Moment bounds for ions of spin 1 and 3/2 joined by a ligand at 105°

The cluster has seven orbitals and nine electrons, with model parameters in eV:
- ion A: orbitals d₁ and d₂ at ε = −8; U = 6, J = 1
- ligand L: orbitals x and y at ε = −6; U = 4, J = 1.2
- ion B: orbitals d₁, d₂ and d₃ at ε = −12; U = 6, J = 1
Each atom has Σ εᵢnᵢ + U Σ nᵢ↑nᵢ↓, plus Kanamori's (U − 5J/2)nᵢnⱼ − 2J Sᵢ·Sⱼ + J(c†ᵢ↑c†ᵢ↓cⱼ↓cⱼ↑ + h.c.) for each pair of its orbitals. The hopping −t Σσ (c†ᵢσ cⱼσ + h.c.) has t = 0.48 for A(d₁)–L(x); t = −0.48 for B(d₁)–L(x); t = 0.37 for A(d₁)–L(y) and B(d₁)–L(y).

E(S) is this finite model's lowest energy with total spin S, measured from −52 eV, the rounded minimum without hopping. Do high-degree operators on single atoms or bilinears between atoms give the better lower bound?

Bounds are rounded outwards (lower ones down, upper ones up). Gaps and percentages come from the printed numbers, and those marked ≤ are rounded up.

Writing n(s) for n electrons with spin s, the interacting atoms have these lowest energies at and near their fillings:
- A: 1(1/2) at −8; 2(0) at −11; 2(1) at −13; 3(1/2) at −11
- L: 2(0) at −9.2; 2(1) at −11.6; 3(1/2) at −12; 4(0) at −12
- B: 2(0) at −19; 2(1) at −21; 3(1/2) at −24; 3(3/2) at −27; 4(0) at −23; 4(1) at −25

Without hopping, a lowest state has 2(1) on A, 4(0) on L and 3(3/2) on B, at −13 − 12 − 27. With it, numerical eigenvectors give E(1/2) ≤ −0.33273, E(3/2) ≤ −0.33376 and E(5/2) ≤ −0.33546. For certified lower bounds we minimize ⟨H⟩ over symmetric moments that make ⟨X†Y⟩ positive semidefinite for X and Y in one list for the whole cluster, in a state annihilated by Σnᵢ − 9, by the total Sᶻ − S and S⁺, and by operators that lead to an impossible sector. The list always has 1, c, c† and the bilinears within each atom.

One route adds the bilinears between atoms, which gives the D, Q and G conditions. The other makes each interacting atom's density matrix positive, and adds the spin-½ parts of its cubic operators c†cc and quintic ones c†c†ccc, with adjoints, in which just one orbital, a hopping one, appears an odd number of times. For example, with A's orbitals numbered in order, the commutator of c₁↑ with that atom's energy is −8c₁↑ + 6n₁↓c₁↑ + 3n₂↑c₁↑ + 4n₂↓c₁↑ − S⁻₂c₁↓ + c†₁↓c₂↓c₂↑. Spin dressing adds Sᶻc↑ + S⁻c↓, with an ion's spin and another atom's hopping electron.

constraints | moments for each S | seconds | E(1/2) ≥ | E(3/2) ≥ | E(5/2) ≥ | gap/|E(3/2)|
atomic density matrices | 211, 211, 211 | 0.6 | −0.440 | −0.4004 | −0.3373 | 20%
those + cubic | 451, 451, 451 | 1.8 | −0.3545 | −0.3487 | −0.33547 | 4.5%
those + cubic + quintic | 1335, 1335, 1335 | 27 | −0.3522 | −0.3479 | −0.33547 | 4.2%
DQG | 359, 359, 359 | 0.9 | −0.33372 | −0.33378 | −0.33547 | ≤0.01%
DQG + atomic density matrices | 409, 409, 409 | 2.6 | −0.33370 | −0.33378 | −0.33547 | ≤0.01%
both routes | 1453, 1453, 1453 | 36 | −0.33364 | −0.33377 | −0.33547 | ≤0.01%
both + spin dressing | 1807, 1807, 1807 | 66 | −0.33285 | −0.33377 | −0.33547 | ≤0.01%

For the quartet, which hopping takes down to −0.334 eV, DQG ends within 0.02 meV, while the atomic route leaves 14.14 meV. The trial states put the quartet 1.7 meV above the sextet, and the table proves at least 1.69 meV. These are some uncertified optimal moments for S = 3/2, each rounded on its own, where a hop is Σσ (c†c + h.c.).

mean of | first row | with cubic | DQG | last row | trial state, symmetrized
electrons in A(d₁) | 1.000 | 1.039 | 1.069 | 1.069 | 1.069
electrons in A(d₂) | 1.141 | 1.055 | 1.000 | 1.000 | 1.000
electrons in L(x) | 1.849 | 1.902 | 1.914 | 1.914 | 1.914
electrons in L(y) | 1.956 | 1.942 | 1.948 | 1.948 | 1.948
electrons in B(d₁) | 1.000 | 1.060 | 1.069 | 1.069 | 1.069
electrons in B(d₂) | 1.027 | 1.002 | 1.000 | 1.000 | 1.000
spin squared on A | 1.823 | 1.883 | 1.914 | 1.914 | 1.914
spin squared on B | 3.655 | 3.640 | 3.629 | 3.629 | 3.629
hop A(d₁)–L(x) | 0.646 | 0.446 | 0.400 | 0.400 | 0.400
hop A(d₁)–L(y) | 0.240 | 0.336 | 0.310 | 0.310 | 0.310
hop L(x)–B(d₁) | −0.638 | −0.427 | −0.400 | −0.400 | −0.399
hop L(y)–B(d₁) | 0.234 | 0.322 | 0.310 | 0.310 | 0.310
spin product of A and B | −0.895 | −0.923 | −0.945 | −0.945 | −0.945

Scaling every hopping changes the comparison as follows, leaving out S = 5/2 (within 1 meV throughout).

S | factor | E(S) ≤ | with cubic | gap | DQG | gap
1/2 | 0.25 | −0.022790 | −0.02290 | 0.48% | −0.022797 | ≤0.04%
1/2 | 0.5 | −0.089288 | −0.0910 | 1.9% | −0.089372 | 0.094%
1/2 | 2 | −1.1053 | −1.277 | 16% | −1.1125 | 0.65%
1/2 | 4 | −3.1456 | −3.852 | 22% | −3.2124 | 2.1%
3/2 | 0.25 | −0.022796 | −0.022882 | 0.38% | −0.022797 | ≤0.01%
3/2 | 0.5 | −0.089379 | −0.0907 | 1.5% | −0.089381 | ≤0.01%
3/2 | 2 | −1.11171 | −1.231 | 11% | −1.11187 | 0.014%
3/2 | 4 | −3.1580 | −3.697 | 17% | −3.1626 | 0.15%